A four-state model of the π population of C9 in 1,5-naphthyridine, bounded by hand

1,5-Naphthyridine, C₈H₆N₂, has the SMILES c1cnc2cccnc2c1, whose order numbers its heavy atoms. It is held planar, with these (y, z) in Å and their images under (y, z) → (−y, −z): C1 (−0.71, −2.37), C2 (0.70, −2.32), N3 (1.41, −1.21), C4 (0.71, −0.03), C5 (1.42, 1.20). Hydrogens lie on the outer bisectors, with C–H = 1.09 Å. Take the Coulomb Hamiltonian Ĥ of 8 of its 10 valence π electrons (60 electrons in all are frozen) in 8 orbitals: π₂² π₃² π₄² π₅² of Hartree–Fock (RHF) in 6-31G, and the lowest 4 of the 5 virtual π combinations closest to the STO-3G space. A is the π population of C9, the number of electrons in its atomic orbital, averaged over its C₂h images. Atomic orbitals are the valence STO-3G functions, projected on all valence π orbitals, inactive ones included, and Löwdin-orthogonalized.

Keep only the RHF determinant Φ and the normalized parts π₄ π₅ → π₆ π₇ of ĤΦ, π₄ → π₈ of AΦ and π₅² → π₆² of ĤΦ. In that order, rounding defines a finite model. With rows separated by semicolons, the energy above Φ's, in 0.01 Eh, is
H = [0, 8, 0, 6; 8, 70, −3, 2; 0, −3, 41, 0; 6, 2, 0, 55],
and A = 0.9956 + 0.01B, with
B = [0, 0, 20, 0; 0, 1, 0, 0; 20, 0, −9, 0; 0, 0, 0, −2].
Enclose ⟨B⟩ in the lowest eigenvector ψ of H, whose eigenvalue is E₀. Bounds are rounded outwards.

The bounds on s² and 2sΔ, and the second proof's energy U, are rounded up before they are used. Widths and the percentage come from the printed numbers.

Without its first row and column, H has Gershgorin discs that start at 70 − 3 − 2 = 65, 41 − 3 = 38 and 55 − 2 = 53. By interlacing, its second eigenvalue is at least β = 38. The discs of B give −29 ≤ B ≤ 20. A trial vector with mean energy U and variance σ² is within an angle of ψ whose sine s obeys s² ≤ σ²/(σ² + (β − U)²). If B has mean b and variance Δ² in it, splitting ψ along and across it gives b − 2sΔ − s²(b + 29) ≤ ⟨B⟩ ≤ b + 2sΔ + s²(20 − b).

Φ itself has U = b = 0, σ² = 8² + 6² = 100 and Δ² = 20² = 400. So s² ≤ 100/(100 + 38²) ≈ 0.0648, 2sΔ ≤ 10.2, and ⟨B⟩ lies in [−13, 12].

First-order perturbation theory gives (1, −8/70, 0/41, −6/55), and 20 times that rounds to v = (20, −2, 0, −2). Then v·v = 408, Hv = (−28, 16, 6, 6) and Bv = (0, −2, 400, 4), so U = −604/408 ≈ −1.480392, σ² = 1112/408 − U² ≈ 0.53393, b = −4/408 ≈ −0.010 and Δ² = 160020/408 − b² ≈ 392.2. So s² ≤ 0.53393/(0.53393 + 39.48²) ≈ 0.000343, 2sΔ ≤ 0.734, and ⟨B⟩ lies in [−0.8, 0.8].

Correcting each entry but the first by its residual over H_ii − U gives (20, −2 − 13/71.5, −6/42.5, −2 − 3/56.5), and 5 times that rounds to v = (100, −11, −1, −10). Then v·v = 10222, Hv = (−148, 13, −8, 28) and Bv = (−20, −11, 2009, 20), so U = −15215/10222 ≈ −1.4884563, σ² = 22921/10222 − U² ≈ 0.026818, b = −4088/10222 ≈ −0.400 and Δ² = 4037002/10222 − b² ≈ 394.8. So s² ≤ 0.026818/(0.026818 + 39.488²) ≈ 1.72×10⁻⁵, 2sΔ ≤ 0.165, and ⟨B⟩ lies in [−0.57, −0.23].

A second proof needs no gap. If H + λB − L is positive, its mean in ψ gives λ⟨B⟩ ≥ L − E₀ ≥ L − U, with U = −1.48845 from the last v. Each L is just under the lowest eigenvalue of H + λB, found numerically, at the best of 12 round λ of each sign. For λ = 0.01 and L = −1.49304 that matrix is [1.49304, 8, 0.2, 6; 8, 71.50304, −3, 2; 0.2, −3, 42.40304, 0; 6, 2, 0, 56.47304]. Eliminating from the last row up, exactly but shown rounded, leaves [0.855568, 7.787509, 0.2; 7.787509, 71.43221, −3; 0.2, −3, 42.40304], then [0.854624, 7.801659; 7.801659, 71.219961], and finally 0.854624 − 7.801659²/71.219961 ≈ 6×10⁻⁶. All pivots are positive, so ⟨B⟩ ≥ (−1.49304 + 1.48845)/0.01 = −0.459.

For λ = −0.01 and L = −1.48681 that matrix is [1.48681, 8, −0.2, 6; 8, 71.47681, −3, 2; −0.2, −3, 42.57681, 0; 6, 2, 0, 56.50681]. Eliminating from the last row up, exactly but shown rounded, leaves [0.849719, 7.787636, −0.2; 7.787636, 71.406022, −3; −0.2, −3, 42.57681], then [0.848779, 7.773544; 7.773544, 71.194639], and finally 0.848779 − 7.773544²/71.194639 ≈ 8×10⁻⁶. All pivots are positive, so ⟨B⟩ ≤ (−1.48681 + 1.48845)/(−0.01) = −0.164.

The second proof's interval is 1.2 times narrower than the first proof's best. Together they put ⟨B⟩ in [−0.459, −0.23], and this model's ⟨A⟩ in [0.99101, 0.9933]. Diagonalization (uncertified) gives E₀ = −1.48899, a second eigenvalue of 40.7 against β = 38, and ⟨B⟩ = −0.311, of whose size the width is 74%. With all ¹Ag states of these orbitals, ⟨A⟩ would be 0.995; the bounds cover neither the truncation nor the rounding.